Necessary and sufficient conditions for the well e^(−r) − r e^(−4r) to bind

In the continuum in three dimensions, H = −∇² − g v(r) (ħ = 1, mass ½), with v(r) = e^(−r) − r e^(−4r). For angular momenta ℓ = 0, 1, 2, 5, 6, 7 and 8, bound the coupling at which the first bound state appears.

Bounds and their coefficients are rounded outwards (lower bounds down, sufficient couplings up). The table of lower bounds and the errors come from the printed numbers.

With t = ln r and λ = ℓ + ½, a sector binds exactly when some w(t), which stands for √r times the radial function, has ∫(w′² + λ²w²) dt < g∫q w² dt, where q = r²v. Hölder's inequality and the sharp Sobolev inequality on the line then require g^p I(p) ≥ C(2λ)^(2p−1), with I(p) = ∫q^p dt and C = p^p Γ(p)²/((p − 1)^(p−1) Γ(2p)) (Glaser–Martin–Grosse–Thirring). p = 1 is Bargmann's condition.

I(1) = ∫ [r e^(−r) − r²e^(−4r)] dr = 1 − 1/32 = 31/32 = 0.96875, so g ≥ 64λ/31
I(5/4) = ∫ r^(3/2) (e^(−r) − r e^(−4r))^(5/4) dr ≈ 0.734959, so g ≥ 3.2987λ^(6/5)
I(3/2) = ∫ r²(e^(−r) − r e^(−4r))^(3/2) dr ≈ 0.571030, so g ≥ 3.7102λ^(4/3)
I(2) = ∫ [r³e^(−2r) − 2r⁴e^(−5r) + r⁵e^(−8r)] dr = 3/8 − 48/3125 + 15/32768 ≈ 0.360098, so g ≥ 3.8484λ^(3/2)
I(3) = ∫ [r⁵e^(−3r) − 3r⁶e^(−6r) + 3r⁷e^(−9r) − r⁸e^(−12r)] dr = 40/243 − 5/648 + 560/1594323 − 35/4478976 ≈ 0.157236, so g ≥ 3.5776λ^(5/3)
I(4) = ∫ [r⁷e^(−4r) − 4r⁸e^(−7r) + 6r⁹e^(−10r) − 4r¹⁰e^(−13r) + r¹¹e^(−16r)] dr ≈ 0.0731174, so g ≥ 3.2997λ^(7/4)
I(6) = ∫ [r¹¹e^(−6r) − 6r¹²e^(−9r) + 15r¹³e^(−12r) − 20r¹⁴e^(−15r) + 15r¹⁵e^(−18r) − 6r¹⁶e^(−21r) + r¹⁷e^(−24r)] dr ≈ 0.0172758, so g ≥ 2.9344λ^(11/6)
p → ∞ is Hardy's bound. q peaks at r ≈ 2.02, where dq/dr = r²(4r − 3)e^(−4r) − r(r − 2)e^(−r) vanishes, and q ≤ 0.53874 gives g ≥ 1.8561λ².

The resulting lower bounds on g are:
ℓ | p = 1 | 5/4 | 3/2 | 2 | 3 | 4 | 6 | ∞
0 | 1.03 | 1.435 | 1.472 | 1.36 | 1.12 | 0.981 | 0.823 | 0.464
1 | 3.09 | 5.36 | 6.37 | 7.06 | 7.03 | 6.70 | 6.17 | 4.17
2 | 5.16 | 9.90 | 12.5 | 15.2 | 16.474 | 16.40 | 15.74 | 11.6
5 | 11.3 | 25.5 | 36.0 | 49.6 | 61.3 | 65.1 | 66.811 | 56.1
6 | 13.4 | 31.1 | 45.0 | 63.7 | 80.9 | 87.3 | 90.75 | 78.4
7 | 15.4 | 37.0 | 54.4 | 79.0 | 102 | 112.1 | 117.97 | 104
8 | 17.5 | 43.0 | 64.3 | 95.3 | 126 | 139 | 148.4 | 134

As v never rises, the s wave also needs √g ∫√v dr ≥ π/2 (Calogero–Cohn), and ∫√v dr ≈ 1.95822 gives g ≥ 0.64. Martin's s-wave condition is g² ∫v dr ∫r²v dr ≥ 1. Here ∫v dr = 1 − 1/16 = 15/16 = 0.9375 and ∫r²v dr = 2 − 3/128 = 253/128 ≈ 1.97656, so g ≥ 0.73.

Any trial w gives a sufficient coupling, the left side's integral over the right's. Calogero's has a kink at r = R, and the Sobolev optimizers are smooth.
ℓ = 0: √min(r/R, R/r) with R = 1.8 gives 1/0.58407, or 1.72. √sech(ln(r/1.7)) gives (3π/8)/0.793117, or 1.4855.
ℓ = 1: min(r/R, R/r)^(3/2) with R = 1.9 gives 3/0.30499, or 9.84. sech(3 ln(r/1.9)/2) gives 4/0.552932, or 7.235.
ℓ = 2: min(r/R, R/r)^(5/2) with R = 2 gives 5/0.20054, or 25.0. sech²(5 ln(r/1.9)/4) gives 8/0.482612, or 16.577.
ℓ = 5: min(r/R, R/r)^(11/2) with R = 2 gives 11/0.096314, or 114.3. sech⁵(11 ln(r/2)/10) gives (512/21)/0.364427, or 66.903.
ℓ = 6: min(r/R, R/r)^(13/2) with R = 2 gives 13/0.081875, or 158.8. sech⁵(13 ln(r/2)/10) gives (6656/231)/0.315691, or 91.28.
ℓ = 7: min(r/R, R/r)^(15/2) with R = 2 gives 15/0.071168, or 211. sech⁸(15 ln(r/2)/16) gives (98304/2431)/0.339580, or 119.09.
ℓ = 8: min(r/R, R/r)^(17/2) with R = 2 gives 17/0.062921, or 271. sech⁸(17 ln(r/2)/16) gives (32768/715)/0.304327, or 150.593.

A validated node count gives the true thresholds, and relative errors are measured from the middle of its interval. The table has them for the better upper bound and for the best finite p above. Its last columns share out the latter's loss, unless that is negligible, between the two inequalities, in the true state (uncertified).
ℓ | between | upper bound's error | p | its error | Hölder's share | Sobolev's
0 | 1.48257 and 1.48258 | 0.20% | 3/2 | 0.71% | 82% | 18%
1 | 7.1744 and 7.1745 | 0.84% | 2 | 1.6% | 64% | 36%
2 | 16.5420 and 16.5421 | 0.21% | 3 | 0.41% | 67% | 33%
5 | 66.8565 and 66.8566 | 0.069% | 6 | 0.068% | 70% | 30%
6 | 91.045 and 91.046 | 0.26% | 6 | 0.32% | 56% | 44%
7 | 118.946 and 118.947 | 0.12% | 6 | 0.82% | 54% | 46%
8 | 150.5580 and 150.5581 | 0.023% | 6 | 1.4% | 53% | 47%